Is there a gap in a qubit chain with the moves 001 ↔ 010 and 011 ↔ 110?

Each site of an infinite chain has the states |0⟩, |1⟩, and H = Σhᵢ, where hᵢ acts on 3 consecutive sites as P₁ + P₂ + (1/2)P₃, with orthogonal projectors on
P₁: 3|001⟩ − |010⟩
P₂: 2|011⟩ − |110⟩
P₃: |100⟩
Bound Δ, the infimum of the positive spectrum over all finite defects and domain walls between zero-energy states.

All bounds are rounded outwards (lower ones down, upper ones up). The percentage width comes from the printed bounds, as does the percentage after “at least”, which is rounded down.

The moves conserve the count N(1). Up to period 3, the repeating patterns on which no term acts are 0 and 1.

Upper bounds. H maps a finite defect in such patterns only to other shapes and positions of it, and any positive level among these is at least Δ (z is the Bloch phase per step, tried at ±1). A search of hundreds of defects for low levels gave these examples:
- …000 1 000… only hops, in steps of 1. On it 10H = 15 − 3z − 3z⁻¹. At z = 1 this is 9/10.
- …111 0 111… only hops, in steps of 2. On it 5H = 5 − 2z − 2z⁻¹. At z = 1 this is 1/5.

On 4 sites, h₁+h₂ splits the strings on which it acts into connected classes:
0001 0010 0100: [[9,−3,0], [−3,10,−3], [0,−3,6]]/10, characteristic polynomial 200x³ − 500x² + 372x − 81, eigenvalues 0.391, 0.777, 1.33
0011 0101 0110 1100: [[17,−3,−4,0], [−3,1,0,0], [−4,0,10,−4], [0,0,−4,7]]/10, characteristic polynomial 250x⁴ − 875x³ + 880x² − 245x + 8, eigenvalues 0.0375, 0.388, 1.13, 1.94
0111 1101 (and 1 more with this spectrum): [[4,−2], [−2,1]]/5, eigenvalues 0, 1
1000: 1/2
1001 1010: [[14,−3], [−3,1]]/10, characteristic polynomial 20x² − 30x + 1, eigenvalues (15 − √205)/20, (15 + √205)/20

On 5 sites, h₁+h₂+h₃ has these classes:
00001 00010 00100 01000: [[9,−3,0,0], [−3,10,−3,0], [0,−3,15,−3], [0,0,−3,6]]/10, characteristic polynomial 400x⁴ − 1600x³ + 2208x² − 1242x + 243, eigenvalues 0.477, 0.635, 1.16, 1.73
00011 00101 00110 01001 01010 01100 11000: [[17,−3,−4,0,0,0,0], [−3,10,0,−3,0,0,0], [−4,0,19,0,−3,−4,0], [0,−3,0,15,−3,0,0], [0,0,−3,−3,2,0,0], [0,0,−4,0,0,15,−4], [0,0,0,0,0,−4,7]]/10, eigenvalues 0.0730, 0.517, 0.790, 1.29, …
00111 01011 01101 01110 11001 11010: [[17,−3,−4,0,0,0], [−3,9,0,−4,0,0], [−4,0,10,0,−4,0], [0,−4,0,10,0,−4], [0,0,−4,0,16,−3], [0,0,0,−4,−3,3]]/10, characteristic polynomial (5x − 3)(5x − 7)(500x⁴ − 2250x³ + 3145x² − 1315x + 32), eigenvalues 0.0259, 3/5, 0.698, 7/5, …
01111 11011 11110: [[4,−2,0], [−2,5,−2], [0,−2,1]]/5, eigenvalues 0, 3/5, 7/5
10000: 1/2
10001 10010 10100: [[14,−3,0], [−3,15,−3], [0,−3,6]]/10, eigenvalues 1/2, 6/5, 9/5
10011 10101 10110 11100: [[22,−3,−4,0], [−3,1,0,0], [−4,0,10,−4], [0,0,−4,7]]/10, characteristic polynomial 1000x⁴ − 4000x³ + 4420x² − 1335x + 59, eigenvalues 0.0531, 0.397, 1.18, 2.37
10111 11101: [[4,−2], [−2,1]]/5, eigenvalues 0, 1

A short certificate, checked exactly, is M = 0.2{h₁,h₂} + 0.5{h₂,h₃} + 0.25{h₃,h₄} + 0.05{h₄,h₅} + 0.35{h₁,h₃} + 0.5{h₂,h₄} + 0.15{h₃,h₅} + 0.6{h₁,h₄} + 0.4{h₂,h₅} + {h₁,h₅} + ΣᵢΣ_P aᵢ(P) g(P) Pᵢ ≥ 0, where h = Σg(P) P:
projector | g | a₁, a₂, a₃, a₄, a₅ | g − Σa
P₁ | 1 | 0, 0.3, 0.3, 0.18, 0.1 | 0.12
P₂ | 1 | 0.1, 0.22, 0.3, 0.2, 0.06 | 0.12
P₃ | 1/2 | 0.01, 0, 0.2, 0.15, 0.02 | 0.12
The anticommutators have total weight 1 at each distance up to 4, as in H², and farther terms commute and have products ≥ 0. So the translates of M add up to at most H² − 0.12H, and Δ ≥ 0.12.

Lower bounds. Let εₘ be the least nonzero level of m consecutive terms with open ends. Terms more than 2 apart commute, so their products are ≥ 0, and ‖h‖ ≤ 1. Squaring the block and adding its translates, as Knabe did, then gives Δ ≥ (mεₘ − 2²)/(m − 2), which no length below makes positive. More flexibly, a semidefinite program makes Σᵢⱼhᵢhⱼ/(m − |i − j|) − γΣhᵢ/m + Y⊗1 − 1⊗Y ≥ 0 on the block, where Y acts on the excited states of m − 1 terms, within each class of strings that they connect. Over all translates Y cancels and only distant products are missing, so H² ≥ γH and Δ ≥ γ.
m | largest matrix | εₘ ≥ | in the class of | unknowns in Y | γ | seconds
3 | 7 | 0.0259 | 00111 | 22 | 0.0483 | 0.04
4 | 13 | 0.0274 | 100111 | 80 | 0.171 | 0.07
5 | 24 | 0.0257 | 0011111 | 283 | 0.199999 | 0.1
6 | 46 | 0.0257 | 10011111 | – | not run | 0.02
7 | 86 | 0.0253 | 001111111 | – | not run | 0.03
8 | 166 | 0.0253 | 1001111111 | – | not run | 0.06
9 | 314 | 0.0252 | 00111111111 | – | not run | 0.2

What mattered at m = 5. Each version of that inequality is limited by a worst block state (uncertified), whose products at distance 0, 1, … add up to about the best γ, in units of its energy. With Y = 0 it has 2, 2, 10, 48, 38% of its energy on successive terms, whereas Y forces equal shares.
version | % of its energy in the leading parts of h | products by distance | γ
Y = 0 | P₃: 50, P₁: 42, P₂: 8 | 0.751, −0.692, −0.225, ≈0, ≈0 | none
no products beyond distance 2 | P₁: 55, P₂: 26, P₃: 19 | 0.908, −0.913, 0.105 | 0.100
full | P₂: 100 | 1.000, ≈0, −0.800, ≈0, ≈0 | 0.199999

So 0.199999 ≤ Δ ≤ 1/5, a width of under 0.001% of the upper bound. The level ε₉ ≤ 0.0253, with ≈0, ≈0, <1, <1, 1, 4, 3, 62, 30% of its energy on successive terms, lies at least 87% below Δ: the ends put it inside the bulk gap.